XY ring of six spins with a mode that stretches one bond and shortens another

With Pauli matrices X, Y, Z, and no cut-off on the quanta, whose energy is the unit,
H = h + a†a + gV(a + a†), g = 0.6,
h = 0.5(Z₁ + Z₂ + Z₃ + Z₄ + Z₅ + Z₆) + X₁X₂ + Y₁Y₂ + X₁X₆ + Y₁Y₆ + X₂X₃ + Y₂Y₃ + X₃X₄ + Y₃Y₄ + X₄X₅ + Y₄Y₅ + X₅X₆ + Y₅Y₆,
V = −X₁X₂ − Y₁Y₂ + X₃X₄ + Y₃Y₄.
Enclose the lowest energy E.

Bounds, which may include a small safety margin, are rounded outwards (lower ones down, upper ones up). Gaps come from the printed numbers.

h has the lowest level −8.000. With |A|² = A†A, dropping |a + gV|² leaves h − 0.36V² ≥ −9.173, where
V² = 4 − 2(Z₁Z₂ + Z₃Z₄) − 2(X₁X₂X₃X₄ + X₁X₂Y₃Y₄ + Y₁Y₂X₃X₄ + Y₁Y₂Y₃Y₄).
The bound ignores the commutators
C = [h, V] = 2i(X₁Z₂Y₃ − Y₁Z₂X₃ + Z₁X₂Y₆ − Z₁Y₂X₆ + X₂Z₃Y₄ − Y₂Z₃X₄ − X₃Z₄Y₅ + Y₃Z₄X₅),
D = [V, C] = −4(X₁X₆ + Y₁Y₆ + X₄X₅ + Y₄Y₅) − 8(X₂X₃ + Y₂Y₃) − 8(X₁Z₂Z₃X₄ + Y₁Z₂Z₃Y₄),
C†C = 32 − 8(Z₁Z₃ + Z₂Z₄ + Z₂Z₆ + Z₃Z₅) − 8(X₁X₂X₃X₄ + X₁Y₂X₃Y₄ + Y₁X₂Y₃X₄ + Y₁Y₂Y₃Y₄ − X₁X₂X₃X₆ − X₁Y₂X₃Y₆ − Y₁X₂Y₃X₆ − Y₁Y₂Y₃Y₆ − X₁Z₂Z₄X₅ − Y₁Z₂Z₄Y₅ − Z₁Z₃X₄X₆ − Z₁Z₃Y₄Y₆ − X₂X₃X₄X₅ − X₂Y₃X₄Y₅ − Y₂X₃Y₄X₅ − Y₂Y₃Y₄Y₅) − 8(Z₁X₂X₃Z₄Y₅Y₆ − Z₁X₂Y₃Z₄X₅Y₆ − Z₁Y₂X₃Z₄Y₅X₆ + Z₁Y₂Y₃Z₄X₅X₆).

Eigenstates have ⟨[H, Va]⟩ = ⟨(C − V)a − gV²⟩ = 0. Adding cg times this and its adjoint turns the square into |a + g(1 − c)V − gcC|², and leaves h − g²[(1 + c²)V² − c(1 − c)D + c²C†C]. Its lowest level, a lower bound on E for any c, is at least −8.982 at c = 0.03, −8.875 at 0.05, −8.679 at 0.1, −8.769 at 0.15 and −9.247 at 0.2 (near the best of eleven values tried, 20 ms in all). For c = 0.1 the operator is
h − 0.3636V² + 0.0324D − 0.0036C†C = −1.5696 + 0.5(Z₁ + Z₂ + Z₃ + Z₄ + Z₅ + Z₆) + X₁X₂ + Y₁Y₂ + X₃X₄ + Y₃Y₄ + X₅X₆ + Y₅Y₆ + 0.7272(Z₁Z₂ + Z₃Z₄) + 0.0288(Z₁Z₃ + Z₂Z₄ + Z₂Z₆ + Z₃Z₅) + 0.8704(X₁X₆ + Y₁Y₆ + X₄X₅ + Y₄Y₅) + 0.7408(X₂X₃ + Y₂Y₃) + 0.756(X₁X₂X₃X₄ + Y₁Y₂Y₃Y₄) + 0.7272(X₁X₂Y₃Y₄ + Y₁Y₂X₃X₄) + 0.0288(X₁Y₂X₃Y₄ + Y₁X₂Y₃X₄ − X₁X₂X₃X₆ − X₁Y₂X₃Y₆ − Y₁X₂Y₃X₆ − Y₁Y₂Y₃Y₆ − X₁Z₂Z₄X₅ − Y₁Z₂Z₄Y₅ − Z₁Z₃X₄X₆ − Z₁Z₃Y₄Y₆ − X₂X₃X₄X₅ − X₂Y₃X₄Y₅ − Y₂X₃Y₄X₅ − Y₂Y₃Y₄Y₅) − 0.2592(X₁Z₂Z₃X₄ + Y₁Z₂Z₃Y₄) + 0.0288(Z₁X₂X₃Z₄Y₅Y₆ − Z₁X₂Y₃Z₄X₅Y₆ − Z₁Y₂X₃Z₄Y₅X₆ + Z₁Y₂Y₃Z₄X₅X₆).

The adiabatic bound works with the coordinate q = (a + a†)/2 instead. The zero-point energy of an oscillator of frequency κ gives a†a ≥ (1 − κ²)q² − (1 − κ)/2, and what is left can be minimized at each q. The lowest level of h + 1.2qV is concave in q, so it lies above its chords, and its slope is at most 4.8 in size. At q = 0, ±0.4, …, ±2.8 it is at least −8.001, −8.103, −8.598, −9.361, −10.424, −12.247, −14.093, −15.955. With κ = 0.05 the worst piece is −3.017 − 4.615q + 0.9975q² − 0.475, at q ≈ 2.313, so E ≥ −8.830. A finer and wider grid gives −8.829 at κ = 0.05, and a coherent state at q = 2.3 gives E ≤ −8.339.

Ritz gives −8.141 with 1 quantum, −8.207 with 2, −8.256 with 4, −8.278 with 8 and −8.35184 with 16. From below, E ≥ x if every 64×64 pivot Fₙ = h + n − x − (n + 1)g²VFₙ₊₁⁻¹V is positive, where a completed square shows Fₙ ≥ n/2 for large n. With that and Ritz at 33 quanta, E is in [−8.3522732, −8.3522731] (0.2 s). Relative to the shift from h's level (≈ 0.352) the gaps are 233% (square), 93% (commutator) and 135% (adiabatic).

uncertified means | h | V² | D | C†C
lowest level at c = 0 | −7.35 | 5.07 | 19.33 | 26.84
at c = 0.1 | −7.02 | 5.92 | 18.25 | 28.22
Ritz state, with ⟨a†a⟩ ≈ 5.3 | −3.00 | 15.17 | 7.63 | 43.02

As g varies, with the lower bounds on the left:
g | square | commutator (c) | adiabatic (κ) | E | coherent state
0.15 | −8.031 | −8.009 (0.1) | −8.021 (0.96) | [−8.005, −8.004] | −7.999
0.3 | −8.181 | −8.037 (0.15) | −8.076 (0.85) | [−8.018, −8.017] | −7.999
0.45 | −8.536 | −8.173 (0.2) | −8.201 (0.6) | [−8.075, −8.074] | −7.999
0.6 | −9.173 | −8.679 (0.1) | −8.829 (0.05) | [−8.353, −8.352] | −8.339
0.9 | −15.478 | −15.318 (0.03) | −15.773 (0) | [−15.277, −15.276] | −15.268
1.2 | −25.371 | −25.253 (0.02) | −25.732 (0) | [−25.233, −25.232] | −25.230